C₂¹¹⁺ at a bond length of 0.6, lowest δu state: a moment bootstrap for the energy, and which identities to add

An electron moves around two fixed nuclei on the z axis: A, of charge 6, at z = −0.3, and B, of charge 6, at z = 0.3. Its distances are a from A and b from B. E is the lowest level with angular momentum 2 about the z axis that is odd in z. In atomic units, without the constant Coulomb energy between A and B,
  H = −∇²/2 + V, with V = −6/a − 6/b.
A large variational calculation gives E ≈ −4.48776 (computed), and the continuum for this symmetry starts at 0. The task is to prove a lower bound without a basis set.

Use the prolate spheroidal coordinates λ = 5(a + b)/3 and μ = 5(a − b)/3, and let p = λ² − μ², so that λ ≥ 1, −1 ≤ μ ≤ 1 and V = −40λ/p. The lowest state is unique and has no nodes beyond those that its symmetry forces, so it is χ times a function of λ and μ that is even in μ, where χ = (x + iy)²z. As ∇²χ = 0, ∇²(χf) = χΔf, where Δf = ∇²f + 2∇χ·∇f/χ. Then
  |∇λ|² = 100(λ² − 1)/(9p), |∇μ|² = 100(1 − μ²)/(9p), ∇λ·∇μ = 0, Δλ = 800λ/(9p) − 200/(9λp), Δμ = 200/(9μp) − 800μ/(9p).

Let ψ be the lowest state, ⟨X⟩ the mean of X with weight |ψ|², and g = ∇ ln(ψ/χ). For any function f, ⟨f(H − E)⟩ = 0, which after integrating by parts reads
  ⟨f|g|²/2 + f(V − E) − Δf/4⟩ = 0.
For any vector field Y, integrating by parts gives
  ⟨Y·g + div Y/2⟩ = 0,
where div includes the weight |χ|², so that div(h∇v) = ∇h·∇v + hΔv. Here Y and ∇f must stay bounded near the charges, have no jumps, and grow at most like a power, so that no boundary term is left. The bootstrap keeps a few of these identities, forgets that they come from a wave function, and allows any probability distribution of the configuration and of g that satisfies them. The bound is the lowest energy of any allowed distribution. An identity that this distribution already satisfies can't improve it alone. One that it violates may not either, if other distributions tie with it. To prove a bound, add the identities with multipliers, so that f and Y become sums. Completing the square in g gives
  ⟨f(V − E) − Δf/4 + div Y/2 − |Y|²/(2f)⟩ ≤ 0, provided that f ≥ 0.
So if the function in these brackets is nowhere negative with E₀ in place of E, then (E − E₀)⟨f⟩ ≥ 0, and E ≥ E₀. “Proved” means that this was verified rigorously for all configurations by Bernstein subdivision. Proved bounds are rounded down, and the gaps and their percentages come from the bounds and E as printed. Limits are for ε → 0⁺, and a vanishing probability can still add to a mean that is large there. The distributions are rounded, so they meet even the kept identities only to within about 3% of their terms.

Each round scans a list of 26 simple identities for single additions, taking each f with its matching Y. It also looks for groups, by adding all the identities up to some degree and, if they gain, dropping the least useful in turn. It sets aside additions that gain too little, are numerically doubtful, or would bring more than 6 new identities or 17 in all. Of the rest it keeps the one with the largest estimate of ln(old gap/new gap)/(n + 1), even if another has a better bound. Here n is the number of identities added, and the gap is to the computed E. Any other additions shown are picked afterwards, and only if their bounds are worse and don't nearly tie. The tests on the distributions also come afterwards, and play no part in the choice.

Start with (1) and (2):
  (1) f = 1: ⟨|g|²⟩/2 − 40⟨λ/p⟩ − E = 0.
  (2) Y = ∇λ: ⟨∇λ·g⟩ + 400⟨λ/p⟩/9 − 100⟨1/(λp)⟩/9 = 0.
With f = 1 and Y = 1.2∇λ, E ≥ −8 is proved, which leaves a gap of 3.5 to the computed E.
The allowed distribution with the lowest energy is about this one (computed), which no wave function has:
  probability 1 at λ = 1/ε + 1, μ = 0 (far away, in the midplane), with g = −1.2∇λ
  probability 0.8ε at λ = 1 + ε, μ = 1 (at B), with g = −1.2∇λ

Round 1. Some of the candidate identities, tested on this distribution with E = −8:
  (3) f = μ²: ⟨μ²|g|²⟩/2 − 50⟨1/p⟩/3 + 50⟨μ²/p⟩ − 40⟨λμ²/p⟩ − E⟨μ²⟩ = 0.
    Here the left side is 0 − 6.7 + 20.0 − 16.0 + 0 ≈ −2.7.
  (4) Y = μ²∇λ: ⟨μ²∇λ·g⟩ + 400⟨λμ²/p⟩/9 − 100⟨μ²/(λp)⟩/9 = 0.
    Here the left side is 0 + 17.8 − 4.4 ≈ 13.4.
  (5) f = λ: ⟨λ|g|²⟩/2 + 50⟨1/(λp)⟩/9 − 200⟨λ/p⟩/9 − 40⟨λ²/p⟩ − E⟨λ⟩ = 0.
    Here the left side tends to +∞.
Adding identities to those kept so far would give (computed):
  (3) and (4): E ≥ −6.4
  (4): no gain (meaning under about 1% of what is left to gain)
  (5): E ≥ −4.9
Keep (5). With f = 1 + 0.07λ and Y = 1.32∇λ, E ≥ −4.93 is proved, which leaves a gap of 0.44.
The allowed distribution with the lowest energy is about this one (computed), which no wave function has:
  probability 1 at λ = 4.7, μ = 1 (on the axis, 1.1 from B), with g = −0.993∇λ
  probability 0.074ε at λ = 1 + ε, μ = 1 (at B), with g = −1.23∇λ

Round 2. Some of the candidate identities, tested on this distribution with E = −4.93:
  (6) f = λ²: ⟨λ²|g|²⟩/2 + 50⟨1/p⟩/3 − 50⟨λ²/p⟩ − 40⟨λ³/p⟩ − E⟨λ²⟩ = 0.
    Here the left side is 121 + 1 − 54 − 198 + 109 ≈ −21.
  (7) Y = λ²∇λ: ⟨λ²∇λ·g⟩ + 500⟨λ³/p⟩/9 − 200⟨λ/p⟩/9 = 0.
    Here the left side is −244 + 276 − 6 ≈ 26.
  (8) Y = λμ∇μ: ⟨λμ∇μ·g⟩ + 50⟨λ/p⟩/3 − 50⟨λμ²/p⟩ = 0.
    Here the left side is 0 + 4.3 − 13.0 ≈ −8.7.
  (9) Y = μ∇μ: ⟨μ∇μ·g⟩ + 50⟨1/p⟩/3 − 50⟨μ²/p⟩ = 0.
    Here the left side is 0 + 1.41 − 4.22 ≈ −2.81.
Adding identities to those kept so far would give (computed):
  (6) and (7): E ≥ −4.90
  (8): E ≥ −4.76
  (9): E ≥ −4.70
Keep (9). With f = 1 + 0.06λ and Y = 1.213∇λ − 0.12μ∇μ, E ≥ −4.71 is proved, which leaves a gap of 0.22.
The allowed distribution with the lowest energy is about this one (computed), which no wave function has:
  probability 0.664 at λ = 5, μ = 0.77 (1.3 from B), with g = −0.933∇λ + 0.071∇μ
  probability 0.3 at λ = 4.9, μ = 0.85 (1.2 from B), with g = −0.937∇λ + 0.079∇μ
  probability 0.036 at λ = 1, μ = 0 (between A and B, in the midplane), with g = −1.14∇λ

Round 3. Some of the candidate identities, tested on this distribution with E = −4.71:
  (6) as above.
    Here the left side is 114 + 1 − 51 − 198 + 112 ≈ −22.
  (7) as above.
    Here the left side is −243 + 275 − 5 ≈ 27.
  (10) f = λ³: ⟨λ³|g|²⟩/2 + 100⟨λ/p⟩/3 − 250⟨λ³/p⟩/3 − 40⟨λ⁴/p⟩ − E⟨λ³⟩ = 0.
    Here the left side is 565 + 8 − 413 − 979 + 557 ≈ −262.
  (4) as above.
    Here the left side is −6.24 + 5.61 − 0.06 ≈ −0.69.
  (3) as above.
    Here the left side is 2.92 − 1.27 + 1.27 − 5.05 + 2.88 ≈ 0.75.
Adding identities to those kept so far would give (computed):
  (6) and (7): E ≥ −4.691
  (6) and (10): E ≥ −4.531
  (4): E ≥ −4.691
  (3) and (4): E ≥ −4.691
Keep (6) and (10). Leaving one of them out would give, for example (computed):
  (6) alone: no gain
  (10) alone: no gain
With f = 1 + 0.294λ − 0.045λ² + 0.0024λ³ and Y = 1.512∇λ − 0.146μ∇μ, E ≥ −4.532 is proved, which leaves a gap of 0.044.
The allowed distribution with the lowest energy is about this one (computed), which no wave function has:
  probability 0.68 at λ = 3.9, μ = 0.57 (1.0 from B), with g = −0.942∇λ + 0.052∇μ
  probability 0.31 at λ = 7.5, μ = 1 (on the axis, 2.0 from B), with g = −0.897∇λ + 0.087∇μ
  probability 0.01 at λ = 1, μ = 0 (between A and B, in the midplane), with g = −1.21∇λ

Round 4. Some of the candidate identities, tested on this distribution with E = −4.532:
  (11) Y = λ³∇λ: ⟨λ³∇λ·g⟩ + 550⟨λ⁴/p⟩/9 − 250⟨λ²/p⟩/9 = 0.
    Here the left side is −1710 + 1730 − 30 ≈ −10.
  (7) as above.
    Here the left side is −277 + 283 − 5 ≈ 1.
  (3) as above.
    Here the left side is 2.43 − 1.02 + 1.02 − 4.00 + 2.41 ≈ 0.84.
  (4) as above.
    Here the left side is −5.30 + 4.44 − 0.05 ≈ −0.91.
  (12) Y = λ∇λ: ⟨λ∇λ·g⟩ + 50⟨λ²/p⟩ − 50⟨1/p⟩/3 = 0.
    Here the left side is −49.7 + 51.0 − 1.0 ≈ 0.3.
  (8) as above.
    Here the left side is 0.04 + 3.84 − 5.00 ≈ −1.12.
Adding identities to those kept so far would give (computed):
  (11): no gain
  (7): no gain
  (3) and (4): E ≥ −4.530
  (3), (7), (8) and (12): E ≥ −4.520
  (12): no gain
Keep (3), (7), (8) and (12). Leaving one of them out would give, for example (computed):
  (3), (8) and (12) alone: E ≥ −4.525
  (3), (7) and (12) alone: E ≥ −4.527
With f = 1 + 0.868λ − 0.089λ² − 0.03μ² + 0.003λ³ and Y = (1.928 + 0.42λ − 0.03λ²)∇λ + (−0.12μ − 0.05λμ)∇μ, E ≥ −4.522 is proved, which leaves a gap of 0.034.
One more round was tried, but did not end in a better proved bound.

With 10 identities, the gap is 0.97% of the first one, and 0.76% of the binding energy.